Temple and Schur bounds for Cr₅ as a 5-site fragment of the face-centred cubic lattice

All 5 sites are Cr³⁺ (s = 3/2). H = Σ J Sᵢ·Sⱼ over 5 bonds (model values, cm⁻¹):
J = 12 on 3–4, 4–5
J = 10 on 1–3
J = 8 on 1–4, 2–4
Bound E(S), the lowest energy of total spin S, and find the ground state's spin.

Bounds are rounded outwards (lower ones down, upper ones up), and the squared elements w and the terms of Schur's sum are rounded up. Errors and differences come from the printed numbers.

With S(…) summing spins, H is H₀ = 10 S₁·S₃ + 8 S(1,2,3,5)·S₄ plus V = 4 S₃·S₄ + 4 S₄·S₅. If S(1,3), S(1,3,5) and S(1,2,3,5) have spins a, b and c, H₀ has Kambe's levels ε = 5 a(a+1) − 4 c(c+1) + 4 S(S+1) − 52.5. Piece by piece,
  4 S₄·S(3,5) ≥ −4×(3/2)×(3 + 1) = −24
So V ≥ −24.

By Weyl, a sector's nth level is at least its nth ε − 24; ρ is this bound for n = 2. Its first Kambe state has ⟨H⟩ = η ≥ E, where each bond of V adds J × projection factors × the dot product of the groups it joins. V's squared elements w to other states follow from 6j symbols, and only nonzero ones are listed. Temple gives E ≥ η − Σw/(ρ − η) if η < ρ. The Schur complement gives E ≥ L if L < ρ and Σ w/(ε − 24 − L) ≤ η − L.

S = 5/2, 36 multiplets: (a, b, c) = (1, 5/2, 4) at ε = −87.5, (2, 5/2, 4) at −67.5, (2, 7/2, 4) at −67.5, (0, 3/2, 3) at −65.5, …
  η = −87.5 + 4×(1/8)×(−15/2) + 4×(3/8)×(−15/2) = −102.5, and ρ = −91.5.
  To (2, 5/2, 4) at −67.5: w = 4²×405/448 < 14.465
  To (2, 7/2, 4) at −67.5: w = 4²×81/224 < 5.7858
  To (0, 3/2, 3) at −65.5: w = 4²×675/448 < 24.108
  To (1, 3/2, 3) at −55.5: w = (4 − 2×4)²×81/448 < 2.8929
  To (1, 5/2, 3) at −55.5: w = (4 + 3×4)²×81/1792 < 11.572
  To (2, 3/2, 3) at −35.5: w = 4²×27/560 < 0.77143
  To (2, 5/2, 3) at −35.5: w = 4²×729/15680 < 0.74388
  To (2, 7/2, 3) at −35.5: w = 4²×9/1568 < 0.091837
  Temple: E ≥ −102.5 − 60.430847/11 ≥ −108.00.
  Schur: L = −105.95 works, as 14.465/14.45 + 5.7858/14.45 + 24.108/16.45 + 2.8929/26.45 + 11.572/26.45 + 0.77143/46.45 + 0.74388/46.45 + 0.091837/46.45 ≤ 1.0011 + 0.4005 + 1.4656 + 0.1094 + 0.4376 + 0.0167 + 0.0161 + 0.002 = 3.449 ≤ 3.45.

S = 3/2, 34 multiplets: (a, b, c) = (0, 3/2, 3) at ε = −85.5, (1, 3/2, 3) at −75.5, (1, 5/2, 3) at −75.5, (0, 3/2, 2) at −61.5, …
  η = −85.5 + 0 + 4×(1/2)×(−6) = −97.5, and ρ = −99.5.
  To (1, 3/2, 3) at −75.5: w = 4²×3 = 48
  To (1, 5/2, 3) at −75.5: w = 4²×3/4 = 12
  To (0, 3/2, 2) at −61.5: w = 4²×63/80 = 12.6
  To (1, 1/2, 2) at −51.5: w = 4²×21/32 = 10.5
  To (1, 3/2, 2) at −51.5: w = 4²×21/80 = 4.2
  To (1, 5/2, 2) at −51.5: w = 4²×3/160 = 0.3
  Temple fails, as η ≥ ρ.
  Schur: L = −106.8 works, as 48/7.3 + 12/7.3 + 12.6/21.3 + 10.5/31.3 + 4.2/31.3 + 0.3/31.3 ≤ 6.576 + 1.644 + 0.592 + 0.336 + 0.135 + 0.01 = 9.293 ≤ 9.3.

S = 7/2, 30 multiplets: (a, b, c) = (2, 7/2, 5) at ε = −79.5, (1, 5/2, 4) at −59.5, (3, 7/2, 5) at −49.5, (3, 9/2, 5) at −49.5, …
  η = −79.5 + 4×(1/5)×(−9) + 4×(3/10)×(−9) = −97.5, and ρ = −83.5.
  To (1, 5/2, 4) at −59.5: w = 4²×77/50 = 24.64
  To (3, 7/2, 5) at −49.5: w = 4²×27/100 = 4.32
  To (3, 9/2, 5) at −49.5: w = 4²×27/200 = 2.16
  To (2, 5/2, 4) at −39.5: w = (4 − 2×4)²×11/40 = 4.4
  To (2, 7/2, 4) at −39.5: w = (2×4 + 3×4)²×11/400 = 11
  To (3, 5/2, 4) at −9.5: w = 4²×11/1600 = 0.11
  To (3, 7/2, 4) at −9.5: w = 4²×11/1200 < 0.14667
  To (3, 9/2, 4) at −9.5: w = 4²×7/4800 < 0.023334
  Temple: E ≥ −97.5 − 46.800004/14 ≥ −100.85.
  Schur: L = −99.7 works, as 24.64/16.2 + 4.32/26.2 + 2.16/26.2 + 4.4/36.2 + 11/36.2 + 0.11/66.2 + 0.14667/66.2 + 0.023334/66.2 ≤ 1.521 + 0.1649 + 0.0825 + 0.1216 + 0.3039 + 0.0017 + 0.0023 + 0.0004 = 2.1983 ≤ 2.2.

S = 1/2, 20 multiplets: (a, b, c) = (0, 3/2, 2) at ε = −73.5, (1, 1/2, 2) at −63.5, (1, 3/2, 2) at −63.5, (1, 5/2, 2) at −63.5, …
  η = −73.5 + 0 + 4×(1/2)×(−9/2) = −82.5, and ρ = −87.5.
  To (1, 1/2, 2) at −63.5: w = 4²×135/128 = 16.875
  To (1, 3/2, 2) at −63.5: w = 4²×27/16 = 27
  To (1, 5/2, 2) at −63.5: w = 4²×189/128 = 23.625
  To (0, 3/2, 1) at −57.5: w = 4²×3/4 = 12
  To (1, 1/2, 1) at −47.5: w = 4²×25/128 = 3.125
  To (1, 3/2, 1) at −47.5: w = 4²×1/4 = 4
  To (1, 5/2, 1) at −47.5: w = 4²×3/128 = 0.375
  Temple fails, as η ≥ ρ.
  Schur: L = −94.07 works, as 16.875/6.57 + 27/6.57 + 23.625/6.57 + 12/12.57 + 3.125/22.57 + 4/22.57 + 0.375/22.57 ≤ 2.569 + 4.11 + 3.596 + 0.955 + 0.139 + 0.178 + 0.017 = 11.564 ≤ 11.57.

Diagonalization certifies −104.65279 ≤ E(5/2) ≤ −104.65278. Errors from that upper end, relative to η − E ≈ −102.5 + 104.65278 = 2.15278, with Schur and Ritz keeping the lowest Kambe states exactly:
  Weyl: ≥ −111.5 (318%)
  Temple: ≥ −108.00 (155%)
  1 state: ≥ −105.95 (60%), ≤ −102.5 (100%)
  3 states: ≥ −105.53 (41%), ≤ −103.47 (55%)
  6 states: ≥ −104.691 (1.8%), ≤ −104.559 (4.4%)
  10 states: ≥ −104.669 (0.75%), ≤ −104.598 (2.5%)
  16 states: ≥ −104.65363 (0.039%), ≤ −104.6502 (0.12%)
Second-order perturbation theory, −102.5 − 14.465/20 − 5.7858/20 − 24.108/22 − 2.8929/32 − 11.572/32 − 0.77143/52 − 0.74388/52 − 0.091837/52 ≈ −105.09, is too low by 20% of η − E.

For other spins Weyl gives E(9/2) ≥ −85.5 from (3, 9/2, 6), E(11/2) ≥ −41.5 from (3, 9/2, 6), E(13/2) ≥ 10.5 from (3, 9/2, 6), and no less for the rest. That leaves S = 3/2 and 5/2 open. With every sector diagonalized, E(5/2) ≤ −104.65278 and any other spin has E ≥ −102.65, so 5/2 is lowest, by at least 2.00278 cm⁻¹.